Weighted Anderson clusters for a spin-(½, ½, 3/2, ½) Heisenberg strip with four sites and one heptagon per cell

Each cell n ∈ ℤ has spins aₙ, bₙ, cₙ and dₙ of lengths ½, ½, 3/2 and ½ (ħ = 1), and

H = Σₙ [aₙ·dₙ + bₙ·aₙ₊₁ + aₙ·aₙ₊₁ + cₙ·bₙ₊₁ + dₙ·cₙ₊₁].

Bound the ground-state energy per cell, e, by sharing each coupling among its copies in a finite cluster, equally and then optimally.

Gaps come from the printed, rounded bounds.

If the translates of K add up to H, then e is at least K's lowest level. All bounds are verified and rounded outwards. On the consecutive sites c₁, d₁, a₂, b₂, c₂, d₂, a₃, b₃ (written c₁…b₃), equal shares give

K = a₂·d₂ + b₂·a₃ + a₂·a₃ + (1/2) (c₁·b₂ + c₂·b₃) + d₁·c₂.

The lowest sectors of K begin at −3.409 for total spin 0 (20 multiplets), −3.772 for 1 (49), −3.772 for 2 (55) and −2.884 for 3 (42). So e ≥ −3.772.

On average the two lowest multiplets have ⟨c₁·b₂⟩ = −0.96 and ⟨c₂·b₃⟩ = −1.25. To first order, moving part of a positive coupling to a copy with a higher mean raises the mean level. Optimizing and rounding gives

K = a₂·d₂ + b₂·a₃ + a₂·a₃ + c₁·b₂ + d₁·c₂.

The lowest sectors of K begin at −3.691 for total spin 0, −3.691 for 1, −3.691 for 2 and −3.691 for 3. So e ≥ −3.691. These shares leave b₃ out altogether.

Matrix-product states of bond dimension χ give e ≤ −2.480 (χ = 2), −2.869 (χ = 4), −3.085 (χ = 8), −3.101 (χ = 16), −3.112 (χ = 32) and −3.121 (χ = 48). For 9 of the 15 clusters tried, picked by their results, the table has the lower bound with equal shares, that level's total spin, and the bound with optimized shares. A gap is the distance to −3.121 as a fraction of |e| ≈ 3.121.

cluster | spins | states | equal shares | total spin | gap | optimized | gap | time
a₁…c₂ | 7 | 512 | −3.691 | degenerate | 18% | −3.691 | 18% | 0.01 s
a₁…d₂ | 8 | 1024 | −3.655 | degenerate | 17% | −3.651 | 17% | 0.04 s
a₁…a₃ | 9 | 2048 | −3.419 | 7/2 | 9.5% | −3.367 | 7.9% | 0.09 s
b₁…b₃ | 9 | 2048 | −3.674 | degenerate | 18% | −3.651 | 17% | 0.1 s
d₁…d₃ | 9 | 2048 | −3.674 | degenerate | 18% | −3.651 | 17% | 0.1 s
c₁…c₃ | 9 | 4096 | −3.601 | ½ | 15% | −3.502 | 12% | 0.07 s
a₁…b₃ | 10 | 4096 | −3.428 | 3 | 9.8% | −3.360 | 7.7% | 0.2 s
a₁…c₃ | 11 | 16384 | −3.403 | 3/2 | 9.0% | −3.352 | 7.4% | 1 s
c₁…a₄ | 11 | 16384 | −3.403 | 3/2 | 9.0% | −3.352 | 7.4% | 1 s

So −3.352 ≤ e ≤ −3.121. The lower bound comes from the row a₁…c₃, by a separate certificate that is not printed. Optimized, a₁…a₃ already beats the −3.403 of eleven spins with equal shares. On a₁…a₃ optimizing gains 0.052. With the rest kept equal, reweighting aₙ·dₙ alone recovers 37% of the unrounded gain; bₙ·aₙ₊₁ alone, 37%; aₙ·aₙ₊₁ alone, under 0.1% (separate gains need not add up).

On c₁…a₄, the rounded shares below, listed from left to right, prove e ≥ −3.353. This cluster's −3.352 in the table above uses the shares before rounding. At the optimum, some state of the lowest level gives all copies of a term one mean. The means are uncertified.

term | copies' means at equal shares | new shares | common mean at the optimum | trial state
aₙ·dₙ | −0.32, −0.44 | 0.78, 0.22 | −0.287 | −0.232
bₙ·aₙ₊₁ | −0.24, −0.30 | 0.45, 0.55 | −0.273 | −0.232
aₙ·aₙ₊₁ | −0.36, −0.37 | 0.52, 0.48 | −0.418 | −0.291
cₙ·bₙ₊₁ | −1.21, −1.16 | 0.32, 0.68 | −1.189 | −1.183
dₙ·cₙ₊₁ | −1.25, −1.16 | 0.05, 0.95 | −1.185 | −1.183

With coupling J on dₙ·cₙ₊₁, the cluster c₁…b₃ has these rounded best shares. The upper bounds use χ ≤ 16.

J | equal-share bound | shares of cₙ·bₙ₊₁ | e ≥ | e ≤
0.25 | −2.835 | 1, 0 | −2.754 | −2.317
0.5 | −3.147 | 1, 0 | −3.066 | −2.545
1.5 | −4.397 | 1, 0 | −4.316 | −3.697
2 | −5.022 | 1, 0 | −4.941 | −4.307